Handy–Bessis bounds for the well exp(3x) − 2 exp(2x) + exp(−2x) + 0.25 exp(−3x)

A particle on the whole line has H = p² + V, with V = exp(3x) − 2 exp(2x) + exp(−2x) + 0.25 exp(−3x) and ħ = 2m = 1. Bound the lowest level, E₀.

Bounds, including derived ones, are rounded outwards (lower ones down, upper ones up). Widths and widening factors come from the printed numbers.

In z = eˣ the potential is z³ − 2z² + z⁻² + 0.25z⁻³, and a prime is d/dx = z d/dz. The lowest state has no node, so μₜ = ∫zᵗψ dx are the moments of a positive measure. For a test function h, (H − E)h = R with
  R = −h″ + (z³ − 2z² + z⁻² + 0.25z⁻³ − E)h.
At E = E₀, ∫Rψ dx = 0. Taking h = zᵗ for any integer t gives
  μₜ₊₃ − 2μₜ₊₂ − [t² + E]μₜ + μₜ₋₂ + 0.25μₜ₋₃ = 0
With μ₀ = 1, in terms of E, μ₁, μ₋₁, μ₂, μ₋₂ and μ₃,
  μ₋₃ = 4E + 8μ₂ − 4μ₋₂ − 4μ₃
  μ₋₄ = −16E + 8μ₁ + 4μ₋₁ + 4Eμ₋₁ − 36μ₂ + 16μ₋₂ + 16μ₃
  μ₄ = μ₁ + Eμ₁ − μ₋₁ − 0.25μ₋₂ + 2μ₃
  μ₋₅ = 8 + 64E − 36μ₁ − 16μ₋₁ − 16Eμ₋₁ + 144μ₂ − 48μ₋₂ + 4Eμ₋₂ − 64μ₃

Their Hankel matrix must be positive, also when weighted by z. Where that fails, some h has R > 0, which the integral above forbids at E₀. At E = 1,
  h = z² − 10z + 29 − 16z⁻¹ + 3z⁻²
  h″ = 4z² − 10z − 16z⁻¹ + 12z⁻²
  R = z⁵ − 12z⁴ + 49z³ − 79z² + 55z − 34 + 22.25z⁻¹ + 11.5z⁻² − 8.75z⁻³ − z⁻⁴ + 0.75z⁻⁵
R is positive for z > 0, with minimum 0.21 at z ≈ 1.48. As h > 0 too, the local energy E + R/h exceeds E, and E₀ > 1 (Barta).
At E = 4.4,
  h = z³ − 17z² + 100z − 226 + 164z⁻¹ − 47z⁻² + 5z⁻³
  h″ = 9z³ − 68z² + 100z + 164z⁻¹ − 188z⁻² + 45z⁻³
  R = z⁶ − 19z⁵ + 134z⁴ − 439.4z³ + 758.8z² − 914z + 1076.65 − 799.85z⁻¹ + 193.8z⁻² + 40.5z⁻³ − 6z⁻⁴ − 6.75z⁻⁵ + 1.25z⁻⁶
R is positive for z > 0, with minimum 3.5 at z ≈ 0.701. Here h changes sign at z ≈ 0.498 and 3.26. Kept only where h < 0, so that hR < 0, the test function is a trial state of energy below E, so E₀ < 4.4.
At E = 3.7,
  h = z⁴ − 10z³ + 10z² + 175z − 567 + 425z⁻¹ − 116z⁻² + 10z⁻³ + 0.4z⁻⁴
  h″ = 16z⁴ − 90z³ + 40z² + 175z + 425z⁻¹ − 464z⁻² + 90z⁻³ + 6.4z⁻⁴
  R = z⁷ − 12z⁶ + 30z⁵ + 135.3z⁴ − 790z³ + 1483z² − 1798.25z + 2347.4 − 1839.6z⁻¹ + 369.15z⁻² + 156.25z⁻³ − 17.63z⁻⁴ − 19z⁻⁵ + 2.9z⁻⁶ + 0.1z⁻⁷
R is positive for z > 0, with minimum 0.74 at z ≈ 0.708. Here h changes sign at z ≈ 0.471 and 3.43, so E₀ < 3.7.
The table has the best bounds found as more moments are used, each with an exactly checked h. Diagonalization guides the search for E. The interval's width is relative to the first excitation energy, E₁ − E₀ ≈ 6.13.

moments | matrix size | E₀ | width | seconds
z⁻³ to z³ | 4 | ≥ −0.7 | — | 0.02
z⁻⁴ to z⁴ | 5 | ≥ −0.7 | — | 0.03
z⁻⁵ to z⁵ | 6 | ≥ 1.1 | — | 0.03
z⁻⁶ to z⁶ | 7 | [1.1, 3.8] | 0.44 | 0.04
z⁻⁷ to z⁷ | 8 | [1.83, 3.4] | 0.26 | 0.05
z⁻⁸ to z⁸ | 9 | [2.13, 2.65] | 0.085 | 0.06
z⁻¹⁰ to z¹⁰ | 11 | [2.3171, 2.349] | 0.0052 | 0.1
z⁻¹² to z¹² | 13 | [2.3184, 2.3233] | 8.0×10⁻⁴ | 0.1
z⁻¹⁴ to z¹⁴ | 15 | [2.32095, 2.32150] | 9.0×10⁻⁵ | 0.2
z⁻¹⁶ to z¹⁶ | 17 | [2.321371, 2.321448] | 1.3×10⁻⁵ | 0.3

With moments from z⁻⁸ to z⁸: leaving out the matrix weighted by z widens the interval to [2.10, 2.65], by a factor of 1.06.

E₀ is concave in the coefficient of z⁻² in V, with slope ⟨z⁻²⟩. The same method gives E₀ ≥ 2.133312 at 0.8 and E₀ ≥ 2.500131 at 1.2. The chords to E₀ ≤ 2.321448 at 1 put ⟨z⁻²⟩ in [0.893, 0.941], and diagonalization gives 0.916.

Let E* be the lowest level for V = exp(3x) − exp(2x) + exp(−2x) + 0.25 exp(−3x). With test functions h,
  R = −h″ + (z³ − z² + z⁻² + 0.25z⁻³ − E)h
  μₜ₊₃ − μₜ₊₂ − [t² + E]μₜ + μₜ₋₂ + 0.25μₜ₋₃ = 0
  μ₋₃ = 4E + 4μ₂ − 4μ₋₂ − 4μ₃
  μ₋₄ = −16E + 4μ₁ + 4μ₋₁ + 4Eμ₋₁ − 20μ₂ + 16μ₋₂ + 16μ₃
  μ₄ = μ₁ + Eμ₁ − μ₋₁ − 0.25μ₋₂ + μ₃
At E = 2.6,
  h = z² − 9z + 24 − 12z⁻¹ + 2z⁻²
  h″ = 4z² − 9z − 12z⁻¹ + 8z⁻²
  R = z⁵ − 10z⁴ + 33z³ − 42.6z² + 46.4z − 63.4 + 34.45z⁻¹ + 8.55z⁻² − 6z⁻³ − z⁻⁴ + 0.5z⁻⁵
R is positive for z > 0, with minimum 0.47 at z ≈ 1.13. Also h > 0, so E* > 2.6.
At E = 5.6,
  h = z³ − 13z² + 60.5z − 114.5 + 75z⁻¹ − 20z⁻² + 2z⁻³
  h″ = 9z³ − 52z² + 60.5z + 75z⁻¹ − 80z⁻² + 18z⁻³
  R = z⁶ − 14z⁵ + 73.5z⁴ − 189.6z³ + 314.3z² − 493.3z + 650.45 − 439.75z⁻¹ + 92.625z⁻² + 17.175z⁻³ − 1.25z⁻⁴ − 3z⁻⁵ + 0.5z⁻⁶
R is positive for z > 0, with minimum 1.1 at z ≈ 0.644. Here h changes sign at z ≈ 0.451 and 3.06, so E* < 5.6.
Moments from z⁻¹⁶ to z¹⁶ put E* in [4.067358, 4.067379], and E* − E₀ in [1.745910, 1.746008].